A one-dimensional cluster ABC with contact forces

The real line holds one particle A of mass 5, one particle B of mass 1 and a fixed centre C. H = Σpᵢ²/2mᵢ + Σgᵢⱼδ(xᵢ − xⱼ) over three pairs (ħ = 1), where g(AB) = −4, g(AC) = −1 and g(BC) = −1. Is ABC stable, and where is the bottom E of its spectrum?

Decimal bounds, including those on the margin of stability, are rounded outwards (lower ones down, upper ones up). Percentages come from the printed bounds.

A pair of reduced mass μ has the cusp exp(−κ|x|), with κ = −μg: κ(AB) = 4 × 5/6 = 10/3, κ(AC) = 1 × 5 = 5 and κ(BC) = 1 × 1 = 1. So AB is bound at −½ × 10/3 × 4 = −20/3, AC is bound at −½ × 5 × 1 = −5/2 and BC is bound at −½ × 1 × 1 = −1/2.

Share each particle's kinetic energy equally among its attractive pairs (two for A, two for B), which then have reduced masses μ(AB) = 5/3, μ(AC) = 10 and μ(BC) = 2. That gives E ≥ −Σμg²/2 = −58/3 ≥ −19.3334.

Barta: E is at least the least Hψ/ψ of any positive ψ. The product ψ of the three cusps cancels every δ, and decays in each gap at the rate a = Σκ of the pairs spanning it. With vᵢ = −∂ᵢ ln ψ/mᵢ, the three orderings up to reflection have
ordering | a | v | Hψ/ψ = −Σ½mv² | probability
ABC | 25/3, 6 | −5/3, 7/3, 0 | −125/18 − 49/18 = −29/3 | 13/56
ACB | 25/3, 13/3 | −5/3, 0, 13/3 | −125/18 − 169/18 = −49/3 | 9/28
BAC | 13/3, 6 | −13/3, −1/3, 0 | −169/18 − 5/18 = −29/3 | 25/56
The least value, in ACB, proves E ≥ −49/3 ≥ −16.3334. The probabilities go as 1/Πa, and averaging gives E ≤ −248/21 ≤ −11.8095.

The v need not be a gradient. Squaring ∂ᵢ + mᵢvᵢ proves E ≥ −max Σ½mv² whenever the separation speeds of two neighbours, before and after their exchange, add up to at least −2g: 8 for AB, 2 for AC and 2 for BC. The centre C keeps v = 0. The optimum rounds to this, with v reversed and negated in mirror images.
ordering | v | Σ½mv²
ABC | −2.06, 1.74, 0 | 12.1228
ACB | −1.43, 0, 3.74 | 12.10605
BAC | −4.77, −0.57, 0 | 12.1887
In ACB, for instance, AC has 1.43 + 0.57 = 2 with CAB and CB has 3.74 − 1.74 = 2 with ABC. Hence E ≥ −12.1887.

For an upper bound, let the rate in a gap depend freely on the two groups that it separates: a = 8.6 for A–BC, 4.3 for B–AC and 6.9 for C–AB.
ordering | probability | v | Σ½mv² | contacts Σga
ABC | 0.2172 | −1.72, 1.7, 0 | 8.841 | −34.4 − 6.9 = −41.3
ACB | 0.3485 | −1.72, 0, 4.3 | 16.64 | −8.6 − 4.3 = −12.9
BAC | 0.4343 | −4.3, −0.52, 0 | 9.921 | −17.2 − 6.9 = −24.1
The unrounded entries give E ≤ −11.9040, and sums of 3, 8 and 24 such functions give −11.9344, −11.9987 and −12.0193 (0.58 s).

Against E ≤ −12.0193, relative gaps are 61% for shared kinetic energy, 36% for Barta and 1.0% for the unrounded v, whose bound is −12.1419 (7 ms). Uncertified, the optimum's multipliers (and the trial state) give probability 0.397 (0.411) to BAC, 0.420 (0.383) to ACB and 0.183 (0.206) to ABC, while ⟨δ⟩ is 3.78 (3.74) for AB, 6.02 (6.03) for AC and 3.14 (3.02) for BC.

Thresholds are −20/3 for C + AB, −5/2 for B + AC and −1/2 for A + BC. So ABC is stable, by at least 5.3526 and at most 5.4753, against C + AB.